3-state Potts model on the two-sublattice honeycomb lattice, with J₁, J₂, J₂′ and J₃

The infinite two-sublattice honeycomb lattice consists of the integer points (x, y) with x − y ≡ 1 (type A) or 2 (type B) mod 3, with metric R² = x² + xy + y². Each site has one of 3 colours s, and H = Σ J δ(sᵢ, sⱼ), counting each pair once, with couplings labelled by symmetry class.

class | R² | example | pairs per site
1 | 1 | (1,0) to (0,1), A–B | 3/2
2 | 3 | (1,0) to (0,2), A–A | 3/2
2′ | 3 | (2,0) to (0,1), B–B | 3/2
3 | 4 | (1,0) to (−1,0), A–B | 3/2

Bound the ground-state energy per site, E₀, for (J₁, J₂, J₂′, J₃) = (6, 1, 1, −1), (8, 3, 4, 6), (−3, 1, 1, 1) and (4, 2, 3, 3).

With spatial averages P = ⟨δ(sᵢ, sⱼ)⟩, the energy per site is E = (3/2)J₁P₁ + (3/2)J₂P₂ + (3/2)J₂′P₂′ + (3/2)J₃P₃. An inequality that holds in every state of a small cluster can be averaged over all the cluster's symmetry images. That makes it a linear constraint on these moments in any configuration, periodic or not. Below, a, b, c, … are the values on a cluster's sites, in order, and brackets give the classes of their pairs. Each step adds a constraint that the last optimum violates, and minimizes E again. The steps were picked from a wider search, with the final certificate known.

For (6, 1, 1, −1), E = 9P₁ + (3/2)P₂ + (3/2)P₂′ − (3/2)P₃. Term by term, E ≥ −3/2 at the moments (P₁, P₂, P₂′, P₃) = (0, 0, 0, 1).
On the centred triangle a (1,−1), b (1,0), c (2,0), d (0,1) [ab, bc, bd in class 1; ac, ad, cd in 2′], unit weights give ⟨Σ N²⟩ = 4 + 6P₁ + 6P₂′ ≥ 4+1+1, or L₁ = −1 + 3P₁ + 3P₂′ ≥ 0. Here N is the total weight of the sites of one colour, and 3 integers with a given sum have the least Σ N² when as equal as possible. It was −1 at the last optimum; now linear programming gives E ≥ −1 at (0, 0, 1/3, 1).
On the right triangle a (−1,0), b (1,0), c (0,1) [bc in 1; ac in 2′; ab in 3], weights −1, 1, 1 give ⟨Σ N²⟩ = 3 + 2P₁ − 2P₂′ − 2P₃ ≥ 1, or L₂ = 1 + P₁ − P₂′ − P₃ ≥ 0. It was −1/3; now E ≥ −1/2 at (0, 0, 1/3, 2/3).
On the centred triangle a (1,0), b (−1,1), c (0,1), d (0,2) [ac, bc, cd in 1; ab, ad, bd in 2], unit weights give ⟨Σ N²⟩ = 4 + 6P₁ + 6P₂ ≥ 4+1+1, or L₃ = −1 + 3P₁ + 3P₂ ≥ 0. It was −1; now E ≥ 0 at (0, 1/3, 1/3, 2/3).
The certificate is E = L₁ + (3/2)L₂ + (1/2)L₃ + 3P₁, in which no term is negative. From above, a search of periodic cells suggests colour 1 at (0,−1), (1,0), (5,0), (−1,1), (1,2), (0,4); colour 2 at (1,−1), (−1,0), (4,0), (0,1), (2,1), (0,5); otherwise colour 3, with periods (3,3), (−3,6) (18-site 3×3 cell). Per cell 0 of 27, 9 of 27, 9 of 27 and 18 of 27 pairs are alike, which matches the optimum, so E₀ = 0.
Relative to the ordering energy (a uniformly random configuration’s energy minus this one’s), 7/2, the gap went 43%, 29%, 14%, 0, and dropping one constraint reopens it to 29% (L₁), 14% (L₂) or 14% (L₃). For general couplings the multipliers are (J₂′ − J₃)/2 on L₁, −3J₃/2 on L₂, J₂/2 on L₃ and (3J₁ − 3J₂ − 3J₂′ + 6J₃)/2 on P₁. Varying J₂ alone, the proof holds for 0 ≤ J₂ ≤ 3. Above 3 the structure is beaten by colour 1 at (1,0), (1,2); colour 2 at (2,0), (0,2); otherwise colour 3, with periods (2,2), (−2,4) (8-site 2×2 cell), with moments (1/6, 1/6, 1/6, 1).

For (8, 3, 4, 6), E = 12P₁ + (9/2)P₂ + 6P₂′ + 9P₃. With L₁ to L₃, E ≥ 7/2 at (0, 1/3, 1/3, 0).
On the rectangle a (0,−1), b (−1,0), c (1,0), d (0,1) [ab, cd in 1; ac in 2; bd in 2′; ad, bc in 3], unit weights give ⟨Σ N²⟩ = 4 + 4P₁ + 2P₂ + 2P₂′ + 4P₃ ≥ 4+1+1, or L₄ = −1 + 2P₁ + P₂ + P₂′ + 2P₃ ≥ 0. It was −1/3; now E ≥ 5 at (0, 1/3, 1/3, 1/6).
On a (1,0), b (2,0), c (0,1), d (0,2), e (1,2) [ab, ac, cd, de in 1; ad in 2; bc, be, ce in 2′; ae, bd in 3], unit weights give ⟨Σ N²⟩ = 5 + 8P₁ + 2P₂ + 6P₂′ + 4P₃ ≥ 4+4+1, or L₅ = −2 + 4P₁ + P₂ + 3P₂′ + 2P₃ ≥ 0. It was −1/3; now E ≥ 21/4 at (0, 1/3, 1/2, 1/12).
On a (1,0), b (2,0), c (0,1), d (2,1), e (0,2) [ab, ac, bd, ce in 1; ad, ae, de in 2; bc in 2′; be, cd in 3], unit weights give ⟨Σ N²⟩ = 5 + 8P₁ + 6P₂ + 2P₂′ + 4P₃ ≥ 4+4+1, or L₆ = −2 + 4P₁ + 3P₂ + P₂′ + 2P₃ ≥ 0. It was −1/3, but (0, 1/2, 1/2, 0) still reaches 21/4.
On a (1,0), b (2,0), c (0,1), d (0,2), e (1,2), with [ab] for δ(a, b), add these lines, whose means follow the arrows:
  2([ab] + [ac] + [cd] + [de]) → 8P₁
  2[ad] → 2P₂
  [bc] + [be] + [ce] → 3P₂′
  2([ae] + [bd]) → 4P₃
Over 3⁵ states the least sum is 3, so L₇ = −3 + 8P₁ + 2P₂ + 3P₂′ + 4P₃ ≥ 0. It was −1/2; now E ≥ 11/2 at (1/6, 1/3, 1/3, 0).
The certificate is E − 11/2 = (5/4)L₅ + (3/4)L₆ + (1/2)L₇ + 3P₃. Take colour 1 where 4x − 7y ≡ 1, 2, 4, 7, 14, 17, 19, 20 mod 36; colour 2 for 8, 10, 11, 13, 23, 28, 29, 34; otherwise colour 3 (24-site cell). Per cell 6 of 36, 12 of 36, 12 of 36 and 0 of 36 pairs are alike, which matches the optimum, so E₀ = 11/2.
Relative to the ordering energy, 21/2 − 11/2 = 5, the gap went 40%, 10%, 5.0%, 5.0%, 0, and dropping one constraint reopens it to 3.3% (L₅) or 5.0% (L₇). Dropping just L₆ costs nothing. As P₁ = 1/6 − (7/24)L₅ − (1/8)L₆ + (1/3)L₇ − (1/2)P₃, any configuration within ε of E₀ has 1/6 − (7/30)ε ≤ P₁ ≤ 1/6 + (2/3)ε.

For (−3, 1, 1, 1), E = −(9/2)P₁ + (3/2)P₂ + (3/2)P₂′ + (3/2)P₃. With L₁ to L₇, E ≥ −9/2 at (1, 0, 0, 0).
On (1,0), (0,1), (0,2) [ab, bc in 1; ac in 2], weights 1, −1, 1 give ⟨Σ N²⟩ = 3 − 4P₁ + 2P₂ ≥ 1, or L₈ = 1 − 2P₁ + P₂ ≥ 0. It was −1; now E ≥ −3 at (1, 1, 0, 0).
On (1,0), (2,0), (0,1) [ab, ac in 1; bc in 2′], weights −1, 1, 1 give ⟨Σ N²⟩ = 3 − 4P₁ + 2P₂′ ≥ 1, or L₉ = 1 − 2P₁ + P₂′ ≥ 0. It was −1; now E ≥ −9/4 at (1/2, 0, 0, 0).
On the sites of L₁, weights 1, −1, 1, 1 give ⟨Σ N²⟩ = 4 − 6P₁ + 6P₂′ ≥ 1+1, or L₁₀ = 1 − 3P₁ + 3P₂′ ≥ 0. It was −1/2; now E ≥ −2 at (2/3, 1/3, 1/3, 0).
The certificate is E + 2 = (3/2)L₈ + (1/2)L₁₀ + (3/2)P₃. Take colour 1 where x − y ≡ 1, 2 mod 6; otherwise colour 2 (4-site cell). Per cell 4 of 6, 2 of 6, 2 of 6 and 0 of 6 pairs are alike, which matches the optimum, so E₀ = −2.
Relative to the ordering energy, 2, the gap went 125%, 50%, 13%, 0, and dropping one constraint reopens it to 50% (L₈) or 13% (L₁₀). The simpler choice of colour 1 everywhere has moments (1, 1, 1, 1), so the certificate's nonzero terms are L₁₀ = 1 and P₃ = 1, and it lies (1/2)·1 + (3/2)·1 = 2 above the lower bound.

For (4, 2, 3, 3), E = 6P₁ + 3P₂ + (9/2)P₂′ + (9/2)P₃. With L₁ to L₁₀, E ≥ 25/8 at (5/12, 1/12, 1/12, 0).
On a (1,−1), b (−1,0), c (1,0), d (2,0), e (−1,1), f (0,1), g (−2,2), k (0,2), l (1,2), m (−1,3), add:
  4([cf] + [ef] + [fk]) + 2([ac] + [be] + [cd] + [eg] + [kl] + [km]) → 24P₁
  2([ce] + [ck] + [ek]) → 6P₂
  5([ab] + [af] + [bf] + [df] + [dl] + [fg] + [fl] + [fm] + [gm]) + 3([ad] + [bg] + [lm]) → 54P₂′
  6([ae] + [bc] + [cl] + [dk] + [em] + [gk]) → 36P₃
Over 3¹⁰ states the least sum is 18, so L₁₁ = −3 + 4P₁ + P₂ + 9P₂′ + 6P₃ ≥ 0. It was −1/2; now E ≥ 13/4 at (1/3, 1/6, 1/6, 0).
The certificate is E − 13/4 = (1/2)L₅ + (3/4)L₆ + (1/4)L₁₁ + (1/2)P₃. Take colour 1 where 4x − 7y ≡ 1, 2, 5, 11, 22, 28, 31, 32 mod 36; colour 2 for 10, 16, 19, 20, 25, 26, 29, 35; otherwise colour 3 (24-site cell). Per cell 12 of 36, 6 of 36, 6 of 36 and 0 of 36 pairs are alike, which matches the optimum, so E₀ = 13/4.
Relative to the ordering energy, 6 − 13/4 = 11/4, the gap went 4.5%, 0, and dropping one constraint reopens it to 3.4% (L₅), 5.7% (L₆) or 4.5% (L₁₁). For general couplings the multipliers are (13J₁ − 16J₂ − 4J₂′)/16 on L₅, (12J₂ − 3J₁)/16 on L₆, (J₂ + J₂′ − J₁)/4 on L₁₁ and (J₁ − 4J₂ − 4J₂′ + 6J₃)/4 on P₃. Varying J₂′ alone, the proof holds for 2 ≤ J₂′ ≤ 7/2. Below 2 the structure is beaten by colour 1 where 4x − 7y ≡ 1, 2, 4, 7, 14, 17, 19, 20 mod 36; colour 2 for 8, 10, 11, 13, 23, 28, 29, 34; otherwise colour 3 (24-site cell), with moments (1/6, 1/3, 1/3, 0).

The searches whose results were kept took 0.4 s.